Weighted Anderson clusters for a spin-(1, ½, ½, 5/2) Heisenberg strip with four sites, one triangle and one pendant spin per cell

Each cell n ∈ ℤ has spins aₙ, bₙ, cₙ and dₙ of lengths 1, ½, ½ and 5/2 (ħ = 1), and

H = Σₙ [aₙ·bₙ + aₙ·dₙ + dₙ·aₙ₊₁ + 1.5 aₙ·aₙ₊₁ + bₙ·cₙ].

Bound the ground-state energy per cell, e, by sharing each coupling among its copies in a finite cluster, equally and then optimally.

Gaps come from the printed, rounded bounds.

If the translates of K add up to H, then e is at least K's lowest level. All bounds are verified and rounded outwards. On the consecutive sites a₁, b₁, c₁, d₁, a₂ (written a₁…a₂), equal shares give

K = a₁·b₁ + a₁·d₁ + d₁·a₂ + (3/2) a₁·a₂ + b₁·c₁.

For total spin ½, with a₁ + b₁, a₁ + b₁ + c₁ and a₁ + b₁ + c₁ + d₁ of lengths (3/2, 2, ½), (½, 1, 3/2), (3/2, 1, 3/2) or (3/2, 2, 3/2), the matrix is [[−49/12, 1/2, √2/4, √14/12], [1/2, −71/12, 2√2/3, 0], [√2/4, 2√2/3, −61/12, 0], [√14/12, 0, 0, −53/12]]. The lowest sectors of K begin at −6.5533 for total spin ½ (4 multiplets), −6.100 for 3/2 (8), −5.206 for 5/2 (10) and −3.060 for 7/2 (8). So e ≥ −6.554.

On d₁…a₃, equal shares give

K = a₂·b₂ + a₂·d₂ + (1/2) (d₁·a₂ + d₂·a₃) + (3/2) a₂·a₃ + b₂·c₂.

The lowest sectors of K begin at −5.472 for total spin 2 (34 multiplets), −6.029 for 3 (35), −6.351 for 4 (31) and −6.019 for 5 (23). So e ≥ −6.351.

The lowest multiplet has ⟨d₁·a₂⟩ = −2.54 and ⟨d₂·a₃⟩ = −1.00. To first order, moving part of a positive coupling to a copy with a higher mean raises the level. Optimizing and rounding gives

K = a₂·b₂ + a₂·d₂ + 0.3 d₁·a₂ + 0.7 d₂·a₃ + 1.5 a₂·a₃ + b₂·c₂.

The lowest sectors of K begin at −5.689 for total spin 2, −6.114 for 3, −6.085 for 4 and −5.374 for 5. So e ≥ −6.114. This cluster's −6.103 in the table below uses the shares before rounding.

Matrix-product states of bond dimension χ give e ≤ −5.380 (χ = 2), −5.699 (χ = 4), −5.778 (χ = 8) and −5.793 (χ = 16 to 48). For 9 of the 13 clusters tried, picked by their results, the table has the lower bound with equal shares, that level's total spin, and the bound with optimized shares. A gap is the distance to −5.793 as a fraction of |e| ≈ 5.793.

cluster | spins | states | equal shares | total spin | gap | optimized | gap | time
a₁…a₂ | 5 | 216 | −6.554 | ½ | 13% | −6.554 | 13% | 0.03 s
d₁…a₃ | 6 | 1296 | −6.351 | 4 | 9.6% | −6.103 | 5.4% | 0.05 s
c₁…a₃ | 7 | 2592 | −6.351 | degenerate | 9.6% | −6.103 | 5.4% | 0.08 s
a₁…d₂ | 8 | 5184 | −6.351 | 4 | 9.6% | −6.085 | 5.0% | 0.1 s
b₁…a₃ | 8 | 5184 | −6.444 | 4 | 11% | −6.103 | 5.4% | 0.09 s
c₁…b₃ | 8 | 5184 | −6.449 | degenerate | 11% | −6.103 | 5.4% | 0.07 s
d₁…c₃ | 8 | 5184 | −6.351 | 4 | 9.6% | −6.085 | 5.0% | 0.1 s
a₁…a₃ | 9 | 15552 | −6.169 | 2 | 6.5% | −5.852 | 1.0% | 0.5 s
b₁…c₃ | 10 | 20736 | −6.405 | 4 | 11% | −6.085 | 5.0% | 0.8 s

So −5.852 ≤ e ≤ −5.793. The lower bound comes from the row a₁…a₃, by a separate certificate that is not printed. Optimized, d₁…a₃ already beats the −6.169 of nine spins with equal shares.

On a₁…a₃, the rounded shares below, listed from left to right, prove e ≥ −5.861. This cluster's −5.852 in the table above uses the shares before rounding. At the optimum, some state of the lowest level gives all copies of a term one mean. The means are uncertified.

term | copies' means at equal shares | new shares | common mean at the optimum | trial state
aₙ·bₙ | −0.57, −0.50 | 0.03, 0.97 | −0.511 | −0.487
aₙ·dₙ | −3.24, −2.53 | 0.3, 0.7 | −2.612 | −2.726
dₙ·aₙ₊₁ | −2.58, −3.45 | 0.7, 0.3 | −2.613 | −2.726
aₙ·aₙ₊₁ | 0.56, 0.59 | 0.76, 0.74 | 0.320 | 0.503
bₙ·cₙ | −0.59, −0.60 | 0.06, 0.94 | −0.596 | −0.610

With coupling J on aₙ·bₙ, aₙ·dₙ, dₙ·aₙ₊₁ and bₙ·cₙ, the cluster d₁…a₃ has these rounded best shares. The upper bounds use χ ≤ 16.

J | equal-share bound | shares of dₙ·aₙ₊₁ | e ≥ | e ≤
0.25 | −3.422 | 0, 0.25 | −3.211 | −2.408
0.5 | −4.172 | 0, 0.5 | −3.749 | −3.072
1.5 | −9.424 | 0.88, 0.62 | −9.335 | −9.153
2 | −13.006 | 1.4, 0.6 | −12.718 | −12.572